Thermal correlation of the spin-½ Kitaev model on the hyperoctagon lattice at T = 5

The infinite hyperoctagon lattice has sites A, B, C and D in each cell (x,y,z). With a bare letter meaning cell 0, the bonds of type 1 are the translates of A–B and C–D(0,1,0); those of type 2 are the translates of A–C(1,0,0) and B–D; those of type 3 are the translates of A–D(0,0,−1) and B–C. Each site has Pauli matrices X, Y, Z, and H is the sum of XᵢXⱼ over bonds of type 1, YᵢYⱼ over bonds of type 2 and ZᵢZⱼ over bonds of type 3. Bound ⟨X₁X₂⟩, where spin 1 is on A and spin 2 is on B, in any equilibrium state at temperature T = 5 that has all of H's symmetries.

Bounds are rounded outwards (lower ones down, upper ones up), unless marked "about". Gaps come from the printed numbers.

In equilibrium no local operator a can lower the free energy, which gives the energy–entropy balance ⟨a†[H,a]⟩/T ≥ ⟨a†a⟩ ln(⟨a†a⟩/⟨aa†⟩). The right side is convex, and so at least its tangent (1 + t)⟨a†a⟩ − c⟨aa†⟩ whenever c ≥ eᵗ.

Number the nearby sites 3 = C(1,0,0), 4 = D(0,0,−1), 5 = D, 6 = C. Then [H, X₁] = −2iZ₁Y₃ + 2iY₁Z₄ and [H, Z₁] = −2iY₁X₂ + 2iX₁Y₃, and so on. Symmetry, with complex conjugation, reduces the averages needed below to m₁ = ⟨X₁X₂⟩, m₂ = ⟨Z₁Z₂⟩ and m₃ = ⟨X₂X₃⟩. Each inequality is scaled to whole numbers.

For a lower bound:
a = −iY₂ + X₁Z₂ − iY₁ + Z₁X₂ has ⟨a†a⟩ = 4 − 4m₁ + 8m₂, ⟨aa†⟩ = 4 + 4m₁ and ⟨a†[H,a]⟩ = 8 − 24m₁ + 16m₂ − 16m₃, and with t = 1/2, c = 5/3 gives 17 + 59m₁ − 66m₂ − 24m₃ ≥ 0.
a = −iY₂ + X₁Z₂ + iY₁ − Z₁X₂ has ⟨a†a⟩ = 4 − 4m₁ − 8m₂, ⟨aa†⟩ = 4 + 4m₁ and ⟨a†[H,a]⟩ = 8 − 24m₁ − 16m₂ + 16m₃, and with t = 1/2, c = 5/3 gives 17 + 59m₁ + 66m₂ + 24m₃ ≥ 0.
Added with weights 1, 1, these make 34 + 118m₁ ≥ 0. So m₁ ≥ −17/59, about −0.288.

For an upper bound:
a = −iY₂ − X₁Z₂ has ⟨a†a⟩ = 2 + 2m₁, ⟨aa†⟩ = 2 − 2m₁ and ⟨a†[H,a]⟩ = −4 − 12m₁, and with t = −1/4, c = 11/14 gives −51 − 383m₁ ≥ 0.
So m₁ ≤ −51/383, about −0.133.

Imposing this for every a on k connected sites, at 12 equally spaced t up to ±0.6875, with stationarity and positive density matrices on k + 1 sites, is a semidefinite program. Gaps are relative to the size of a 14-site cluster's uncertified −0.19.
k | shapes of k sites | unknown averages | m₁ ≥ | m₁ ≤ | gap | time
1 | 1 | 2 | −1.000 | 0.003 | 528% | 0.09 s
2 | 1 | 4 | −0.275 | −0.138 | 72% | 0.1 s
3 | 1 | 41 | −0.243 | −0.148 | 50% | 0.5 s

At k = 3, the range is [−0.578, 0.578] without the balance inequalities, [−0.461, −0.148] with only the negative t, [−0.243, −0.127] with only the positive t, and [−0.245, −0.145] with four t up to ±0.5625. Leaving out stationarity changes neither end by as much as 0.001. At other temperatures, with the t spaced to suit, it is [−0.054, −0.046] at T = 20, [−0.114, −0.086] at T = 10, [−0.471, −0.225] at T = 5/2 and [−0.578, −0.293] at T = 5/4.